Raising a lower bound with batches of operators: the valence electrons of AsN at 1.80 Å

AsN, with its nuclei 1.80 Å apart along z. We keep 10 electrons in 8 localized RHF/def2-TZVP orbitals, and freeze the other 30. Filled in the mean field: 1 = sp(N), 2 = s(As), 3 = σ(As–N), 4 = πx(As–N), 5 = πy(As–N). Empty: 6 = πx*(As–N), 7 = πy*(As–N), 8 = σ*(As–N).

Let a_p and b_p remove an up and a down electron from orbital p, and E_pq = a_p†a_q + b_p†b_q. Then H = Σ h_pq E_pq + ½ Σ (pq|rs) (E_pq E_rs − δ_qr E_ps) is defined by these rounded integrals, with h_pq = h_qp and (pq|rs) = (qp|rs) = (rs|pq). Any others are set to zero. That can drop small repulsion integrals, apart from their mean field, which we add to h. With that and the rounding, this H is only a model of the active space. Energies are in millihartree.
h11 = −4480, h22 = −3314, h33 = −4770, h44 = −3772, h55 = −3772, h66 = −3624, h77 = −3624, h88 = −3546, h12 = 32, h13 = −331, h18 = 56, h23 = −234, h28 = −373, h38 = 570, h46 = 662, h57 = 662
(11|11) = 755, (11|22) = 203, (11|33) = 475, (11|44) = 432, (11|55) = 432, (11|66) = 444, (11|77) = 444, (11|88) = 406, (22|22) = 481, (22|33) = 310, (22|44) = 295, (22|55) = 295, (22|66) = 320, (22|77) = 320, (22|88) = 340, (33|33) = 684, (33|44) = 461, (33|55) = 461, (33|66) = 436, (33|77) = 436, (33|88) = 514, (44|44) = 407, (44|55) = 374, (44|66) = 398, (44|77) = 368, (44|88) = 390, (55|55) = 407, (55|66) = 368, (55|77) = 398, (55|88) = 390, (66|66) = 411, (66|77) = 377, (66|88) = 389, (77|77) = 411, (77|88) = 389, (88|88) = 442
(13|13) = 18, (14|14) = 48, (15|15) = 48, (16|16) = 60, (17|17) = 60, (18|18) = 30, (24|24) = 30, (25|25) = 30, (26|26) = 46, (27|27) = 46, (28|28) = 44, (34|34) = 48, (35|35) = 48, (36|36) = 20, (37|37) = 20, (38|38) = 129, (45|45) = 16, (46|46) = 138, (48|48) = 22, (57|57) = 138, (58|58) = 22, (67|67) = 17, (68|68) = 24, (78|78) = 24
(11|18) = 61, (11|28) = 45, (11|38) = −153, (11|46) = −206, (11|57) = −206, (22|18) = −32, (22|28) = −26, (22|38) = 59, (22|46) = 79, (22|57) = 79, (33|12) = −15, (33|13) = 41, (33|18) = −38, (33|23) = 27, (33|28) = 69, (33|38) = −126, (33|46) = −110, (33|57) = −110, (44|13) = 22, (44|23) = 16, (44|28) = 42, (44|38) = −63, (44|46) = −79, (44|57) = −72, (55|13) = 22, (55|23) = 16, (55|28) = 42, (55|38) = −63, (55|46) = −72, (55|57) = −79, (66|13) = 18, (66|28) = 30, (66|38) = −65, (66|46) = −74, (66|57) = −68, (77|13) = 18, (77|28) = 30, (77|38) = −65, (77|46) = −68, (77|57) = −74, (88|13) = 20, (88|18) = −25, (88|28) = 36, (88|38) = −70, (88|46) = −57, (88|57) = −57
(13|18) = −17, (13|38) = −24, (13|46) = −18, (13|57) = −18, (14|16) = −53, (14|34) = 25, (14|36) = −18, (15|17) = −53, (15|35) = 25, (15|37) = −18, (16|34) = −29, (16|36) = 17, (16|68) = −16, (17|35) = −29, (17|37) = 17, (17|78) = −16, (18|46) = −15, (18|57) = −15, (23|28) = 22, (24|26) = 37, (25|27) = 37, (26|34) = 16, (27|35) = 16, (28|46) = −17, (28|57) = −17, (34|36) = −17, (34|68) = 29, (35|37) = −17, (35|78) = 29, (36|48) = 17, (37|58) = 17, (38|46) = 102, (38|57) = 102, (45|67) = 15, (46|57) = 113

E₀ is the lowest energy of this finite-basis H for 10 electrons with total spin 0. ⟨H⟩ is linear in the moments γ_pq = ⟨E_pq⟩ and Γ(pq|rs) = ⟨E_pq E_rs⟩ − δ_qr γ_ps, the spin-free one- and two-electron reduced density matrices (RDMs). As H is real, we can take the state to be real, with γ_pq = γ_qp and Γ(pq|rs) = Γ(rs|pq) = Γ(qp|sr). Minimizing ⟨H⟩ over all values of the moments that meet a chosen set of necessary conditions is a semidefinite program, and gives a lower bound (the variational 2-RDM method, or bootstrap).

Our operators are the excitations E_pq, the triplet excitations M_pq = √6 b_p†a_q, the singlet pairs S_pq = b_q a_p + b_p a_q, the triplet pairs T_pq = √6 a_q a_p, the hole pairs S† and T†, and c_p = √2 a_p and c†. The square roots only clear fractions. Averaging a state over all directions of its spin leaves γ and Γ unchanged, so we always do so, for trial states too. Then γ and Γ determine the averages of our operators' products.

The N-representability conditions that we impose are:
- Sum rules, two for the number of electrons and one for the total spin: Σ γ_pp = 10, Σ_r Γ(pq|rr) = 9γ_pq and Σ_r Γ(pr|rq) = −3γ_pq.
- Box bounds: 0 ≤ γ_pp ≤ 2, 0 ≤ Γ(pp|qq) ≤ 4, and any other γ is within ±1 and Γ within ±2.
- ⟨A†A⟩ ≥ 0 for each single operator A above.
- The square O†O has ⟨O†O⟩ ≥ 0 for every real combination O of the operators in a chosen basis, so that their moment matrix ⟨A†B⟩ is positive semidefinite. It has a block for each type of operator, and the constant 1 counts as type E. Complete blocks give the P (S, T), Q (S†, T†) and G (E, M) conditions.

This H is small enough to diagonalize, so we do that first. To make a trial state, we take the main kets of the exact lowest state, and optimize and round their amplitudes. This trial state, which we don't normalize, gives an upper bound. In its kets, pq creates the singlet pair a_p†b_q† + a_q†b_p†, and pp creates a_p†b_p†.
ψ = 100|11 22 33 44 55⟩ − 21|11 22 33 44 77⟩ − 21|11 22 33 55 66⟩ + 10|11 22 33 66 77⟩ − 9|11 22 33 46 57⟩ − 7|11 22 44 55 88⟩ − 4|22 33 44 55 66⟩ − 4|22 33 44 55 77⟩ + 3|11 22 34 55 68⟩ + 3|11 22 35 44 78⟩ − 3|11 22 38 44 57⟩ − 3|11 22 38 46 55⟩ − 3|11 33 44 55 66⟩ − 3|11 33 44 55 77⟩ + 2|11 22 33 45 67⟩ + 2|11 22 38 46 77⟩ + 2|11 22 38 57 66⟩ + 2|11 22 44 77 88⟩ + 2|11 22 55 66 88⟩ − 2|11 22 66 77 88⟩ + 2|11 28 33 44 57⟩ + 2|11 28 33 46 55⟩ − 2|11 33 44 55 88⟩ − 2|18 22 33 44 55⟩ + 2|18 22 33 44 57⟩ + 2|18 22 33 46 55⟩ − 2|22 33 44 55 88⟩ − |11 22 34 68 77⟩ − |11 22 35 66 78⟩ + |11 22 38 44 55⟩ + |11 22 46 57 88⟩ + |11 28 33 44 55⟩ − |11 28 33 46 77⟩ − |11 28 33 57 66⟩ − |13 22 44 55 88⟩ + |16 22 33 48 55⟩ + |17 22 33 44 58⟩ − |18 22 33 46 77⟩ − |18 22 33 57 66⟩ + |22 33 44 57 66⟩ + |22 33 46 55 77⟩
Its energy is U ≈ −23264.430, and its correlation energy, counted from its first ket, is 162. The orbitals hold 1.99, 1.99, 1.97, 1.85, 1.85, 0.15, 0.15 and 0.04 electrons, each rounded separately. By the gap we mean U minus the lower bound, and by a gain or loss a rise or fall of the lower bound. We also solve with complete blocks beforehand, and use that bound and E₀ to judge our progress and decide when to stop.

We start from 64 operators, and add 9 by a quick search that, after each solve, takes the candidate with the highest estimated gain per operator. That gives this basis:
Complete blocks: S†, T†
Block E: E11, E22, E38, E46, E57, E64, E75, E82, E83
The bound is then −23429.0.

For a large molecule, one solve for each operator is too slow, so here we add batches of up to 10. A candidate is an operator or small group that would give its block a negative eigenvalue at the minimizer, and its square is that of the lowest eigenvector. In each round we shortlist up to 80 candidates, by cheap estimates that use ψ. Choices are made before rounding, and ties or very near ties are broken arbitrarily. Gains, losses and computed bounds follow from the rounded gaps, so a very small gain or loss shows as zero. Moments, matrix entries, weights and other diagnostics are each rounded from unrounded values, so they can disagree in the last digits, or show as zero when small. Numbers are computed in floating point unless they are called proved. Proved bounds are rounded outwards, and the windows between them come from the printed numbers, as do percentages. By the minimizer we mean the optimal moments, taken near their analytic centre if they aren't unique.

If a square averages to −v at the minimizer, forcing it up to zero should raise the bound by about kv²/2, where k is its stiffness. A new operator often gains more than that, since it allows other squares too. One extra solve gives the stiffness of every square: 1/k = gᵀ(∇²Φ)⁻¹g, where g is the gradient of that average with respect to the independent moments, and Φ = −μ Σ log det is the interior-point solver's barrier, summed over the blocks and scalar inequalities, at the central path's point with μ = gap/200.

Candidates can overlap, if they push the minimizer the same way. With C_ij = g_iᵀ(∇²Φ)⁻¹g_j, the overlap of two is C_ij/√(C_ii C_jj), and a batch's joint estimate is the maximum of w·v − wᵀCw/2 over weights w ≥ 0. We fill batches in several ways: by violation per operator, by estimate per operator, by whatever adds most to the joint estimate per operator, and by estimate within each of the two most promising blocks, if that gives a full batch that is new. To offset the factors √6, we divide the violations in blocks M, T and T† by 3 before comparing them. We then solve again for each batch and keep the best. The gains of single candidates and pairs are shown only for comparison, and the pairs are mostly those with the lowest and highest overlaps.

The dual solution is a certificate: it writes ⟨H⟩ as the bound plus nonnegative terms, such as weighted squares. A term's slack is its value in ψ, so the slacks add up to the gap and show where the bound, or ψ, falls short. In a tight certificate, an operator's square can therefore have a large weight only if the operator nearly annihilates ψ. A certificate's split into squares isn't unique, so squares that we quote in different places can come from different splits.

Round 1. The gap is 164.6.
Terms with most slack, taking at most one from each block: the square of S22† + 0.88 S11† − 0.86 S18† + 0.65 S88† + … with weight 15 has 47; the square of T15† + 0.46 T58† + 0.38 T35† + 0.38 T37† + … with weight 24 has 13; the square of E46 + E57 + 0.93 E38 + 0.52 E64 + … with weight 95 has 11.
The off-diagonal moments that lower the minimizer's energy most, relative to ψ, are γ28 = 0.20 (0.02 in ψ; coefficient −746 in ⟨H⟩, counting every term with this moment), Γ(46|77) = 0.69 (0.00 in ψ; coefficient −136 in ⟨H⟩), Γ(57|66) = 0.69 (0.00 in ψ; coefficient −136 in ⟨H⟩) and γ38 = −0.06 (0.02 in ψ; coefficient 1140 in ⟨H⟩).
The candidates in any of the batches:
add | lowest eigenvector of the enlarged matrix | eigenvalue −v | eigenvector's square in ψ | k | kv²/2 | gain
E16, E68 | 0.8 E68 − 0.6 E16 | −0.28 | 0.025 | 170 | 6.7 | 3.5
E17, E78 | 0.8 E78 − 0.6 E17 | −0.28 | 0.025 | 170 | 6.7 | 3.5
E18 | 0.8 E18 − 0.3 E64 − 0.3 E75 − 0.3 E46 + … | −0.51 | 0.15 | 130 | 17 | 20.0
E28 | 0.7 E28 − 0.3 E46 − 0.3 E57 − 0.3 E38 + … | −0.21 | 0.021 | 270 | 6.0 | 10.6
E66 | 0.7 E57 − 0.6 E66 + 0.3 E75 + 0.2 E46 + … | −0.57 | 0.12 | 18 | 2.9 | 4.5
E68, E86 | 0.7 E68 + 0.7 E86 | −1.4 | 0.09 | 12 | 12 | 4.8
E77 | 0.7 E46 − 0.6 E77 + 0.3 E64 + 0.2 E57 + … | −0.57 | 0.12 | 18 | 2.9 | 4.5
E78, E87 | 0.7 E78 + 0.7 E87 | −1.4 | 0.09 | 12 | 12 | 4.8
E81 | 0.6 E46 + 0.6 E57 − 0.4 E81 + 0.2 E64 + … | −0.37 | 0.27 | 210 | 14 | 25.4
E88 | 0.7 E88 + 0.4 E46 + 0.4 E57 + 0.3 E64 + … | −1.4 | 0.09 | 27 | 26 | 20.1
M68, M86 | 0.7 M68 − 0.7 M86 | −4.1 | 0.24 | 1.4 | 12 | 4.8
M78, M87 | 0.7 M78 − 0.7 M87 | −4.1 | 0.24 | 1.4 | 12 | 4.8
S66, S77, S88 | 0.8 S88 + 0.4 S66 + 0.4 S77 | −3.1 | 0.10 | 5.8 | 28 | 18.2
S66, S88 | 0.7 S88 + 0.7 S66 | −2.6 | 0.11 | 3.3 | 11 | 4.6
Some pairs of them:
one | other | overlap | gain from both
E68, E86 | E78, E87 | −0.29 | 18.6
E68, E86 | M68, M86 | 0.97 | 5.0
E81 | E88 | −0.32 | 57.0
M68, M86 | S66, S88 | 0.98 | 4.8
The batches:
filled by | candidates | sum of estimates | joint estimate | gain
most violated | E88; S66, S88; E68, E86; E78, E87; M68, M86; E66 | 75.9 | 61 | 38.2
highest estimates | E88; E18; E81; S66, S77, S88; M68, M86; M78, M87 | 109 | 93 | 74.4
best joint estimate | E88; E81; S66, S77, S88; E16, E68; E17, E78; E18 | 98.4 | 116 | 88.6
block E only | E88; E18; E81; E28; E68, E86; E78, E87; E66; E77 | 92.8 | 97 | 83.3
We keep E16, E17, E18, E68, E78, E81, E88, S66, S77 and S88.

Round 2. The gap is 76.0.
Slack in each block or other part of the certificate, leaving out any that rounds to zero: single operators 3, E 17, S 1, S† 45, T† 10.
Terms with most slack: the square of S22† + 0.81 S11† + 0.59 S33† + 0.52 S13† + … with weight 47 has 15; the square of E38 + 0.97 E46 + 0.97 E57 − 0.65 E11 + … with weight 95 has 13.
The candidates in any of the batches:
add | eigenvector | −v | in ψ | k | kv²/2 | gain
E28 | 0.7 E28 − 0.3 E46 − 0.3 E57 + 0.2 E18 + … | −0.16 | 0.036 | 220 | 2.8 | 5.0
E33 | 0.4 E46 + 0.4 E57 − 0.4 E33 + 0.4 E22 + … | −0.065 | 0.034 | 420 | 0.9 | 3.7
E43 | 0.8 E68 + 0.5 E43 − 0.4 E16 | −0.084 | 0.0080 | 170 | 0.6 | 2.0
E44 | 0.6 E57 + 0.4 E38 − 0.3 E44 + 0.3 E46 + … | −0.064 | 0.051 | 210 | 0.4 | 1.5
E47, E56, E65, E74 | 0.7 E47 + 0.7 E56 − 0.3 E65 − 0.3 E74 | −0.23 | 0.19 | 42 | 1.1 | 2.6
E48 | 0.7 E48 + 0.6 E68 − 0.3 E16 | −0.16 | 0.018 | 20 | 0.3 | 0.7
E53 | 0.8 E78 + 0.5 E53 − 0.4 E17 | −0.084 | 0.0080 | 170 | 0.6 | 2.0
E55 | 0.6 E46 + 0.4 E38 − 0.3 E55 + 0.3 E57 + … | −0.064 | 0.051 | 210 | 0.4 | 1.5
E58 | 0.7 E58 + 0.6 E78 − 0.3 E17 | −0.16 | 0.018 | 20 | 0.3 | 0.7
E66 | 0.7 E57 + 0.4 E66 + 0.3 E38 − 0.3 E88 + … | −0.13 | 0.076 | 23 | 0.2 | 0.5
E77 | 0.7 E46 + 0.4 E77 + 0.3 E38 − 0.3 E88 + … | −0.13 | 0.076 | 23 | 0.2 | 0.5
E84 | 0.7 E16 − 0.7 E68 − 0.08 E84 | −0.012 | 0.033 | 1100 | 0.1 | 0.2
M44, M66 | 0.7 M66 + 0.7 M44 | −0.23 | 0.015 | 17 | 0.4 | 1.2
S11 | 0.6 S66 + 0.6 S77 + 0.4 S88 + 0.1 S11 | −0.064 | 0.19 | 16 | <0.1 | 0.4
S18 | 0.6 S18 − 0.6 S66 − 0.6 S77 − 0.2 S88 | −0.10 | 0.15 | 13 | 0.1 | 0.8
S22, S33, S55 | 0.8 S88 + 0.4 S77 + 0.3 S66 + 0.2 S55 + … | −0.20 | 0.081 | 77 | 1.5 | 2.0
S28 | 0.7 S28 + 0.5 S66 + 0.5 S77 − 0.07 S88 | −0.12 | 0.14 | 12 | 0.1 | 0.3
S33 | 0.9 S88 + 0.3 S66 + 0.3 S77 + 0.1 S33 | −0.060 | 0.072 | 180 | 0.3 | 0.5
S38 | 0.6 S38 + 0.5 S66 + 0.5 S77 − 0.2 S88 | −0.13 | 0.14 | 8.2 | 0.1 | 0.3
S44 | 0.9 S88 + 0.3 S66 + 0.2 S44 + 0.09 S77 | −0.090 | 0.076 | 50 | 0.2 | 0.4
S46 | 0.8 S88 + 0.5 S46 − 0.3 S66 − 0.2 S77 | −0.12 | 0.065 | 7.1 | 0.1 | 0.0
S57 | 0.8 S88 + 0.5 S57 − 0.3 S77 − 0.2 S66 | −0.12 | 0.065 | 7.1 | 0.1 | 0.0
Some pairs of them:
one | other | overlap | gain from both
E48 | E58 | −0.47 | 1.7
S11 | S18 | 0.93 | 1.1
S18 | S38 | 0.92 | 0.9
S28 | S46 | 0.52 | 0.4
The batches:
filled by | candidates | sum of estimates | joint estimate | gain
most violated | E48; E58; E28; S38; E66; E77; S46; S57; S28; S18 | 4.3 | 3.8 | 10.2
highest estimates | E28; E33; E43; E53; S22, S33, S55; E44; E55; E48 | 7.5 | 8.0 | 19.4
best joint estimate | E28; E43; E53; E33; S33; E48; E58; M44, M66; E84 | 6.3 | 8.4 | 20.0
block E only | E28; E33; E43; E53; E44; E55; E47, E56, E65, E74 | 6.8 | 7.8 | 20.4
block S only | S22, S33, S55; S44; S28; S38; S18; S46; S57; S11 | 2.2 | 2.2 | 6.2
We keep E28, E33, E43, E44, E47, E53, E55, E56, E65 and E74.

Round 3. The gap is 55.6.
Terms with most slack: the square of S22† + 0.8 S11† + 0.54 S33† + 0.46 S13† + … with weight 48 has 12; the square of E38 + 0.95 E46 + 0.95 E57 + 0.67 E22 + … with weight 102 has 8.
The candidates in any of the batches:
add | eigenvector | −v | in ψ | k | kv²/2 | gain
1 | 0.5 E88 + 0.3 E33 − 0.2 E18 − 0.7 + … | −0.016 | 0.0068 | 2200 | 0.3 | 1.2
E21 | 0.6 E21 + 0.4 E28 + 0.4 E88 + 0.3 E46 + … | −0.028 | 0.013 | 590 | 0.2 | 0.7
E31 | 0.5 E88 − 0.5 E31 + 0.4 E33 + 0.2 E46 + … | −0.027 | 0.021 | 510 | 0.2 | 0.4
E32 | 0.6 E88 − 0.5 E32 + 0.4 E33 + 0.3 E28 + … | −0.031 | 0.019 | 500 | 0.2 | 0.5
E48 | 0.7 E48 + 0.7 E68 − 0.04 E16 + … | −0.44 | 0.023 | 12 | 1.2 | 0.8
E58 | 0.7 E58 + 0.7 E78 − 0.04 E17 + … | −0.44 | 0.023 | 12 | 1.2 | 0.8
E66 | 0.5 E46 − 0.5 E66 + 0.4 E88 − 0.3 E57 + … | −0.092 | 0.021 | 37 | 0.2 | 0.2
E67 | 0.7 E47 − 0.6 E67 − 0.2 E56 + 0.07 E65 + … | −0.26 | 0.10 | 8.3 | 0.3 | 0.1
E76 | 0.7 E56 − 0.6 E76 − 0.2 E47 + 0.07 E74 + … | −0.26 | 0.10 | 8.3 | 0.3 | 0.1
E77 | 0.5 E57 − 0.5 E77 + 0.4 E88 − 0.3 E46 + … | −0.092 | 0.021 | 37 | 0.2 | 0.2
M11, M31 | 0.9 M11 + 0.4 M31 | −0.026 | 0.0057 | 450 | 0.2 | 0.5
M46, M57, M88 | 0.8 M88 − 0.5 M46 − 0.5 M57 | −1.0 | 0.19 | 4.9 | 2.5 | 1.3
S22, S33, S44, S55 | 0.8 S88 + 0.4 S66 + 0.4 S77 + 0.1 S44 + … | −0.28 | 0.065 | 86 | 3.4 | 2.8
S28 | 0.6 S28 + 0.4 S66 + 0.4 S77 + 0.4 S88 | −0.071 | 0.11 | 49 | 0.1 | 0.3
S46 | 0.7 S46 + 0.7 S88 − 0.2 S66 + … | −0.16 | 0.069 | 8.7 | 0.1 | 0.1
S48, S68 | 0.7 S48 + 0.7 S68 | −0.40 | 0.022 | 14 | 1.1 | 0.7
S57 | 0.7 S57 + 0.7 S88 − 0.2 S77 + … | −0.16 | 0.069 | 8.7 | 0.1 | 0.1
S58, S78 | 0.7 S58 + 0.7 S78 | −0.40 | 0.022 | 14 | 1.1 | 0.7
Some pairs of them:
one | other | overlap | gain from both
E48 | E58 | −0.44 | 2.2
E48 | S48, S68 | 0.92 | 0.8
E58 | S58, S78 | 0.92 | 0.8
E67 | S57 | 0.24 | 0.2
The batches:
filled by | candidates | sum of estimates | joint estimate | gain
most violated | E48; E58; E67; E76; S48, S68; S58, S78; S46; S57 | 5.4 | 4.1 | 3.1
highest estimates | E48; E58; S22, S33, S44, S55; M46, M57, M88; E67 | 8.6 | 7.2 | 5.1
best joint estimate | E48; E58; S22, S33, S44, S55; M11, M31; E21; 1 | 6.5 | 8.7 | 8.0
block S only | S22, S33, S44, S55; S48, S68; S58, S78; S28; S46 | 5.8 | 7.0 | 5.4
block E only | E48; E58; E67; E76; 1; E32; E21; E31; E66; E77 | 4.3 | 4.6 | 5.6
We keep the constant, E21, E48, E58, M11, M31, S22, S33, S44 and S55. Since E21 puts an electron into the nearly full s(As), it nearly annihilates ψ, and its square averages to only 0.0072 there. The new certificate has E21 in the square of E18 − 0.98 E46 − 0.54 E21 + 2.09 + …, with weight 17.

Round 4. The gap is 47.6.
The candidates in any of the batches:
add | eigenvector | −v | in ψ | k | kv²/2 | gain
E45, E54, E67, E76 | 0.6 E67 + 0.6 E76 + 0.4 E45 + 0.4 E54 + … | −0.19 | 0.026 | 42 | 0.8 | 1.8
E63 | E48 + 0.1 E63 − 0.1 E16 + 0.05 E68 + … | −0.022 | 0.033 | 1000 | 0.2 | 0.7
E66 | 0.6 E57 − 0.6 E46 + 0.5 E66 + 0.2 E44 + … | −0.093 | 0.032 | 51 | 0.2 | 0.4
E67 | 0.9 E47 + 0.5 E67 − 0.1 E56 − 0.08 E74 + … | −0.071 | 0.064 | 29 | 0.1 | 0.2
E73 | E58 + 0.1 E73 − 0.1 E17 + 0.05 E78 + … | −0.022 | 0.033 | 1000 | 0.2 | 0.7
E76 | 0.9 E56 + 0.5 E76 − 0.1 E47 − 0.08 E65 + … | −0.071 | 0.064 | 29 | 0.1 | 0.2
E77 | 0.6 E46 − 0.6 E57 + 0.5 E77 + 0.2 E55 + … | −0.093 | 0.032 | 51 | 0.2 | 0.4
E84 | 0.7 E48 − 0.5 E16 + 0.5 E68 + 0.1 E84 + … | −0.027 | 0.034 | 740 | 0.3 | 0.7
E85 | 0.7 E58 − 0.5 E17 + 0.5 E78 + 0.1 E85 + … | −0.027 | 0.034 | 740 | 0.3 | 0.7
M12 | 0.9 M11 + 0.5 M31 − 0.2 M12 | −0.0029 | 0.0077 | 1700 | <0.1 | 0.2
M13 | 0.8 M11 + 0.5 M31 + 0.2 M13 | −0.0064 | 0.0086 | 1500 | <0.1 | 0.3
M21 | 0.8 M11 + 0.5 M31 + 0.2 M21 | −0.0039 | 0.0092 | 1800 | <0.1 | 0.2
M22 | 0.7 M22 − 0.6 M11 − 0.3 M31 | −0.0036 | 0.0079 | 490 | <0.1 | 0.1
M33 | 0.9 M11 + 0.4 M31 − 0.07 M33 | −0.00075 | 0.0066 | 1800 | <0.1 | 0.1
M46, M57, M66, M77 | 0.5 M66 − 0.5 M77 + 0.5 M46 − 0.5 M57 | −0.73 | 0.21 | 4.3 | 1.1 | 1.0
M81 | 0.9 M11 + 0.4 M31 − 0.03 M81 | −0.0045 | 0.0067 | 1800 | <0.1 | 0.2
S38 | 0.6 S38 + 0.5 S66 + 0.5 S77 − 0.09 S88 + … | −0.11 | 0.069 | 21 | 0.1 | 0.2
S46 | 0.7 S46 + 0.5 S88 − 0.5 S66 − 0.2 S77 + … | −0.25 | 0.084 | 9.0 | 0.3 | 0.4
S47, S56, S67 | 0.8 S67 + 0.4 S47 + 0.4 S56 | −0.32 | 0.10 | 22 | 1.1 | 0.7
S57 | 0.7 S57 + 0.5 S88 − 0.5 S77 − 0.2 S66 + … | −0.25 | 0.084 | 9.0 | 0.3 | 0.4
Some pairs of them:
one | other | overlap | gain from both
E63 | E84 | 0.20 | 1.3
E67 | E76 | −0.29 | 0.7
M33 | M81 | 0.95 | 0.3
M46, M57, M66, M77 | S47, S56, S67 | 0.97 | 1.0
The batches:
filled by | candidates | sum of estimates | joint estimate | gain
most violated | S46; S57; S38; S47, S56, S67; E66; E77; E67; E76 | 2.4 | 1.2 | 1.0
highest estimates | S47, S56, S67; M46, M57, M66, M77; S46; S57; E84 | 3.1 | 1.5 | 1.7
best joint estimate | S47, S56, S67; E63; E73; E45, E54, E67, E76; E84 | 2.6 | 2.5 | 4.3
block E only | E84; E85; E63; E73; E66; E77; E45, E54, E67, E76 | 2.2 | 2.4 | 5.0
block M only | M46, M57, M66, M77; M13; M81; M21; M12; M22; M33 | 1.1 | 1.2 | 2.5
We keep E45, E54, E63, E66, E67, E73, E76, E77, E84 and E85.

Round 5. The gap is 42.6.
Slack by part: single operators 0.5, E 14.3, M 0.4, S 0.9, S† 22.3, T† 4.2.
The candidates in any of the batches:
add | eigenvector | −v | in ψ | k | kv²/2 | gain
E12 | 0.5 E12 − 0.4 E21 − 0.4 E46 − 0.4 E57 + … | −0.011 | 0.0088 | 910 | 0.1 | 0.3
E13 | 0.5 E13 + 0.4 E88 + 0.4 E33 + 0.3 E46 + … | −0.0084 | 0.011 | 2700 | 0.1 | 0.3
E14 | 0.7 E68 − 0.5 E14 + 0.4 E43 − 0.1 E48 + … | −0.015 | 0.0076 | 430 | <0.1 | 0.3
E15 | 0.7 E78 − 0.5 E15 + 0.4 E53 − 0.1 E58 + … | −0.015 | 0.0076 | 430 | <0.1 | 0.3
E26 | 0.6 E26 + 0.6 E68 + 0.3 E43 − 0.3 E48 + … | −0.035 | 0.016 | 170 | 0.1 | 0.4
E27 | 0.6 E27 + 0.6 E78 + 0.3 E53 − 0.3 E58 + … | −0.035 | 0.016 | 170 | 0.1 | 0.4
E36 | 0.8 E36 + 0.6 E48 + 0.1 E68 + 0.08 E63 + … | −0.045 | 0.029 | 460 | 0.5 | 2.4
E37 | 0.8 E37 + 0.6 E58 + 0.1 E78 + 0.08 E73 + … | −0.045 | 0.029 | 460 | 0.5 | 2.4
E41 | 0.9 E48 + 0.3 E41 − 0.2 E68 − 0.2 E43 + … | −0.019 | 0.029 | 920 | 0.2 | 0.6
E42 | 0.8 E68 + 0.4 E43 − 0.3 E16 − 0.2 E42 + … | −0.0083 | 0.010 | 2200 | 0.1 | 0.4
E51 | 0.9 E58 + 0.3 E51 − 0.2 E78 − 0.2 E53 + … | −0.019 | 0.029 | 920 | 0.2 | 0.6
E61 | 0.9 E48 − 0.4 E16 + 0.2 E68 − 0.09 E61 + … | −0.012 | 0.032 | 1800 | 0.1 | 0.4
E71 | 0.9 E58 − 0.4 E17 + 0.2 E78 − 0.09 E71 + … | −0.012 | 0.032 | 1800 | 0.1 | 0.4
M13 | 0.9 M11 + 0.5 M31 + 0.2 M13 | −0.0061 | 0.0081 | 1900 | <0.1 | 0.3
M18 | 0.9 M11 + 0.4 M31 − 0.3 M18 | −0.0030 | 0.0054 | 1400 | <0.1 | 0.1
M21 | 0.8 M11 + 0.5 M31 + 0.2 M21 | −0.0038 | 0.0090 | 2100 | <0.1 | 0.2
M26, M36, M43, M68 | 0.8 M68 − 0.5 M26 − 0.3 M36 + 0.2 M43 | −0.14 | 0.033 | 23 | 0.2 | 0.4
M27, M37, M53, M78 | 0.8 M78 − 0.5 M27 − 0.3 M37 + 0.2 M53 | −0.14 | 0.033 | 23 | 0.2 | 0.4
S11 | 0.6 S66 + 0.6 S77 + 0.4 S88 + 0.09 S11 + … | −0.031 | 0.078 | 29 | <0.1 | 0.3
S23 | 0.6 S66 + 0.6 S77 + 0.4 S88 − 0.1 S23 + … | −0.037 | 0.12 | 36 | <0.1 | 0.4
S28 | 0.6 S28 + 0.5 S66 + 0.5 S77 − 0.2 S88 + … | −0.083 | 0.056 | 18 | 0.1 | 0.2
Some pairs of them:
one | other | overlap | gain from both
E26 | E27 | −0.41 | 1.0
E61 | M21 | 0.03 | 0.5
S11 | S23 | 0.98 | 0.7
S11 | S28 | 0.77 | 0.5
The batches:
filled by | candidates | sum of estimates | joint estimate | gain
most violated | S28; E36; E37; S23; E26; E27; S11; E41; E51; E14 | 1.7 | 1.9 | 6.7
highest estimates | E36; E37; E41; E51; E61; E71; E26; E27; E13; E42 | 2.0 | 2.1 | 6.7
best joint estimate | E36; E37; E12; E14; E26; E27; E15; E41; E51; M18 | 1.7 | 2.3 | 6.5
block M only | M26, M36, M43, M68; M27, M37, M53, M78; M13; M21 | 0.4 | 0.7 | 1.3
We keep E14, E26, E27, E36, E37, E41, E51, S11, S23 and S28. The new certificate has E41 in the square of E48 − 0.39 E68 + 0.26 E36 + 0.18 E41 + …, with weight 46.

Round 6. The gap is 35.9.
Terms with most slack: the square of E11 − 0.97 E38 − 0.83 E57 − 5.4 + … with weight 142 has 6; the square of S22† + 0.73 S11† + 0.41 S13† − 0.26 S28† + … with weight 81 has 5; the square of S88 − 0.42 S28 + 0.34 S66 + 0.34 S77 + … with weight 14 has 1.4.
The candidates in any of the batches:
add | eigenvector | −v | in ψ | k | kv²/2 | gain
E12 | 0.6 E38 + 0.5 E12 − 0.4 E21 − 0.4 E46 + … | −0.011 | 0.0074 | 790 | <0.1 | 0.2
E13 | 0.5 E13 − 0.4 E28 + 0.4 E46 − 0.3 E11 + … | −0.010 | 0.012 | 2000 | 0.1 | 0.3
E15 | 0.6 E78 − 0.5 E15 − 0.3 E37 + 0.3 E53 + … | −0.013 | 0.010 | 440 | <0.1 | 0.2
E23 | 0.6 E23 − 0.4 E28 − 0.4 E46 − 0.3 E21 + … | −0.012 | 0.010 | 1400 | 0.1 | 0.5
E31 | 0.4 E88 − 0.4 E31 − 0.4 E21 − 0.4 E38 + … | −0.0082 | 0.0084 | 1200 | <0.1 | 0.3
E42 | 0.8 E68 + 0.4 E48 + 0.4 E43 − 0.2 E42 + … | −0.0079 | 0.012 | 2500 | 0.1 | 0.4
E52 | 0.8 E78 + 0.4 E53 + 0.3 E58 − 0.2 E52 + … | −0.0071 | 0.010 | 2600 | 0.1 | 0.3
E61 | 0.9 E48 − 0.3 E16 + 0.2 E41 − 0.07 E61 + … | −0.0077 | 0.030 | 2600 | 0.1 | 0.2
E62 | 0.7 E48 − 0.5 E26 + 0.4 E36 − 0.1 E62 + … | −0.014 | 0.056 | 1100 | 0.1 | 0.4
E71 | 0.9 E58 − 0.3 E37 − 0.3 E17 − 0.07 E71 + … | −0.0080 | 0.028 | 1900 | 0.1 | 0.1
E72 | 0.7 E58 − 0.5 E27 + 0.4 E37 − 0.1 E72 + … | −0.013 | 0.053 | 1100 | 0.1 | 0.3
M12 | 0.9 M11 + 0.5 M31 − 0.2 M12 | −0.0048 | 0.010 | 2900 | <0.1 | 0.3
M13 | 0.8 M11 + 0.5 M31 + 0.3 M13 | −0.011 | 0.010 | 1900 | 0.1 | 0.5
M21 | 0.8 M11 + 0.5 M31 + 0.2 M21 | −0.0028 | 0.010 | 3500 | <0.1 | 0.1
M38, M57, M75, M83 | 0.7 M57 + 0.7 M38 − 0.2 M75 − 0.1 M83 + … | −0.12 | 0.065 | 38 | 0.3 | 0.7
M41, M43, M68 | 0.9 M68 + 0.3 M43 − 0.2 M41 | −0.066 | 0.052 | 61 | 0.1 | 0.2
Some pairs of them:
one | other | overlap | gain from both
E61 | M12 | 0.00 | 0.4
E62 | E72 | −0.22 | 0.8
M12 | M13 | 0.50 | 0.7
M13 | M21 | 0.51 | 0.5
The batches:
filled by | candidates | sum of estimates | joint estimate | gain
most violated | E62; E72; E15; E23; E12; E13; M38, M57, M75, M83 | 0.7 | 0.7 | 2.3
highest estimates | E62; M13; E13; E72; E23; E42; E61; E52; E71; E12 | 0.9 | 0.8 | 3.3
best joint estimate | E62; E72; M13; E13; E42; E52; M38, M57, M75, M83 | 0.9 | 1.0 | 3.2
block E only | E62; E13; E72; E23; E42; E61; E52; E71; E12; E31 | 0.8 | 0.8 | 2.8
block M only | M13; M38, M57, M75, M83; M41, M43, M68; M12; M21 | 0.5 | 0.5 | 1.6
We keep E12, E13, E23, E42, E52, E61, E62, E71, E72 and M13.

Round 7. The gap is 32.6.
The candidates in any of the batches:
add | eigenvector | −v | in ψ | k | kv²/2 | gain
E15 | 0.6 E78 − 0.6 E15 − 0.4 E37 + 0.3 E53 + … | −0.016 | 0.0086 | 550 | 0.1 | 0.2
E24 | 0.7 E24 − 0.6 E36 − 0.4 E14 − 0.2 E26 + … | −0.0075 | 0.0060 | 1300 | <0.1 | 0.1
E32 | 0.4 E33 − 0.4 E46 + 0.4 E88 − 0.3 E32 + … | −0.0044 | 0.0091 | 1600 | <0.1 | 0.2
E35, E87 | 0.5 E78 − 0.5 E17 + 0.5 E35 + 0.3 E87 + … | −0.019 | 0.0082 | 370 | 0.1 | 0.2
M18 | 0.9 M11 + 0.4 M31 − 0.2 M18 + 0.2 M13 | −0.0016 | 0.0060 | 2900 | <0.1 | 0.1
M33 | 0.7 M11 + 0.5 M13 + 0.4 M31 + 0.4 M33 | −0.0095 | 0.012 | 1600 | 0.1 | 0.2
M38, M57, M75, M83 | 0.7 M57 + 0.6 M38 − 0.2 M75 − 0.1 M83 + … | −0.13 | 0.059 | 44 | 0.4 | 0.8
M41, M42, M43, M68 | 0.9 M68 + 0.3 M43 − 0.2 M41 − 0.1 M42 | −0.069 | 0.048 | 67 | 0.2 | 0.2
M43, M68 | 0.9 M68 + 0.3 M43 | −0.039 | 0.052 | 65 | <0.1 | 0.1
M55 | 0.8 M11 + 0.5 M31 + 0.3 M13 − 0.2 M55 | −0.0059 | 0.016 | 2200 | <0.1 | 0.1
Some pairs of them:
one | other | overlap | gain from both
E15 | E35, E87 | 0.49 | 0.3
E32 | E35, E87 | −0.25 | 0.4
E35, E87 | M18 | −0.06 | 0.2
M33 | M55 | 0.47 | 0.3
The batches:
filled by | candidates | sum of estimates | joint estimate | gain
most violated | E15; M38, M57, M75, M83; E35, E87; E24; M43, M68 | 0.6 | 0.5 | 1.2
highest estimates | M38, M57, M75, M83; M33; E15; M41, M42, M43, M68 | 0.8 | 0.6 | 1.3
best joint estimate | M38, M57, M75, M83; M33; E35, E87; E24; E32; M18 | 0.6 | 0.6 | 2.2
block M only | M38, M57, M75, M83; M33; M41, M42, M43, M68; M55 | 0.7 | 0.6 | 1.2
We keep E24, E32, E35, E87, M18, M33, M38, M57, M75 and M83.

Round 8. The gap is 30.4.
Slack by part: single operators 0.3, E 14.7, M 1.1, S 1.0, S† 10.8, T† 2.5.
The candidates in any of the batches:
add | eigenvector | −v | in ψ | k | kv²/2 | gain
E15 | 0.7 E15 − 0.4 E78 + 0.4 E35 + 0.3 E17 + … | −0.011 | 0.0052 | 1300 | 0.1 | 0.1
E25 | 0.8 E25 − 0.4 E27 + 0.2 E17 + 0.2 E35 + … | −0.010 | 0.0075 | 1300 | 0.1 | 0.1
E31 | 0.5 E31 − 0.4 E57 − 0.4 E33 − 0.4 E88 + … | −0.0094 | 0.0088 | 2800 | 0.1 | 0.4
E86 | 0.5 E26 − 0.5 E16 − 0.5 E24 + 0.2 E86 + … | −0.0034 | 0.0092 | 1500 | <0.1 | 0.0
M22 | 0.8 M22 + 0.4 M33 + 0.4 M13 + 0.2 M11 + … | −0.011 | 0.016 | 640 | <0.1 | 0.1
M23 | 0.8 M11 − 0.4 M23 − 0.4 M33 + 0.3 M31 + … | −0.0038 | 0.0082 | 1700 | <0.1 | 0.0
M28 | 0.9 M38 + 0.4 M57 + 0.3 M28 + 0.2 M11 + … | −0.0019 | 0.024 | 570 | <0.1 | 0.0
M41, M42, M43, M68 | 0.9 M68 + 0.4 M43 − 0.2 M41 − 0.2 M42 | −0.037 | 0.058 | 84 | 0.1 | 0.1
M44 | 0.6 M18 − 0.5 M57 − 0.4 M38 − 0.3 M44 + … | −0.0093 | 0.033 | 230 | <0.1 | 0.1
M46, M64 | 0.7 M46 + 0.6 M38 − 0.3 M18 − 0.2 M64 + … | −0.14 | 0.046 | 55 | 0.5 | 1.2
M66 | 0.7 M18 − 0.5 M57 + 0.3 M66 − 0.2 M38 + … | −0.012 | 0.033 | 110 | <0.1 | 0.0
S14, S24, S34, S68 | S68 + 0.2 S34 − 0.09 S14 − 0.07 S24 | −0.028 | 0.027 | 180 | 0.1 | 0.1
S38 | 0.8 S66 + 0.4 S38 + 0.3 S77 − 0.2 S28 + … | −0.0081 | 0.066 | 72 | <0.1 | 0.0
S46 | 0.8 S88 + 0.4 S77 + 0.4 S66 − 0.06 S46 + … | −0.00037 | 0.049 | 510 | <0.1 | 0.0
Some pairs of them:
one | other | overlap | gain from both
M22 | M28 | 0.02 | 0.4
M28 | M44 | 0.36 | 0.1
M41, M42, M43, M68 | S14, S24, S34, S68 | −0.47 | 0.4
M44 | M66 | 0.63 | 0.1
The batches:
filled by | candidates | sum of estimates | joint estimate | gain
most violated | M46, M64; E15; E25; E31; S38; S14, S24, S34, S68 | 0.9 | 0.8 | 2.3
highest estimates | M46, M64; E31; E15; E25; M22; S14, S24, S34, S68 | 0.9 | 0.8 | 2.6
best joint estimate | M46, M64; E31; E15; E25; E86; M22; M28; S46; M23 | 0.8 | 0.8 | 3.1
block M only | M46, M64; M22; M41, M42, M43, M68; M23; M44; M66 | 0.6 | 0.6 | 1.9
We keep E15, E25, E31, E86, M22, M23, M28, M46, M64 and S46.

With 80 operators added, the bound is −23291.72 and the gap is 27.29. We stop here, because little is left to gain in this way.

To judge what completing one block would gain, we can add up kv²/2 over the negative eigenvectors that it would have at the last minimizer:
block | lowest eigenvalue | Σ kv²/2 | gain
E | −0.011 | 0.10 | 0.17
M | −0.091 | 0.72 | 1.84
S | −0.012 | 0.03 | 0.12
T | 0.0069 | 0 | 0.00
Completing every block, which gives all of P, Q and G, would leave a gap of 25.23. Adding the T1 and T2 conditions as well, ⟨O†O + OO†⟩ ≥ 0 for every cubic O, would leave 8.91.

Call an orbital full if it holds over 1.5 electrons in ψ, empty if under 0.5, and otherwise half-full. This is what the bound loses when a whole class of operators is taken out of the basis, leaving aside the constant and any linear operators:
block | takes electrons from | puts them into | operators | loss
E | full | full | 24 | 235.6
E | empty | full | 15 | 877
E | full | empty | 15 | 823
E | empty | empty | 9 | 49.3
M | full | full | 6 | 2.9
M | empty | full | 5 | 3.0
M | full | empty | 3 | 2.7
S | full, full | – | 6 | 1.26
S | empty, full | – | 2 | 0.10
S | empty, empty | – | 3 | 1.26
S† | – | full, full | 15 | 146.4
S† | – | empty, full | 15 | 37.4
S† | – | empty, empty | 6 | 43.4
T† | – | full, full | 10 | 2.43
T† | – | empty, full | 15 | 6.0
T† | – | empty, empty | 3 | 0.03

The sum-of-squares certificate for the conditions that we chose, rounded to rational numbers and verified in exact arithmetic, proves E₀ ≥ −23291.72. These are some of its main squares:
weight | operator | slack
228 | E38 − 0.62 E11 − 0.52 E33 + 3.63 + … | 3.5
189 | S11† + 0.5 S13† − 0.15 S57† − 0.15 S46† + … | 1.3
131 | S22† + 0.16 S23† + 0.14 S46† + 0.14 S57† + … | 2.5
78 | E57 − 0.74 E11 + 0.51 E46 + 3.49 + … | 2.2
57 | E46 − 0.52 E11 − 0.26 E55 + 2.45 + … | 1.4
10 | S55† + 0.5 S33† − 0.33 S44† + 0.27 S77† + … | 0.6
Since E38 puts an electron into the nearly full σ(As–N), it nearly annihilates ψ, and its square averages to only 0.047 there.
To see why S55† and S77† go together, note that S55†|11 22 33 44 77⟩ = S77†|11 22 33 44 55⟩. These kets have amplitudes −21 and 100 in ψ, so they cancel in S55† + 0.21 S77†. Its square averages to 0.017 in ψ, against 0.20 for S55† alone.

With the trial state, we have proved −23291.72 ≤ E₀ ≤ −23264.42, a window of 27.30, or 17% of ψ's correlation energy. Our earlier diagonalization gave E₀ ≈ −23270.78, so the lower bound is off by 20.94 and the upper by 6.36.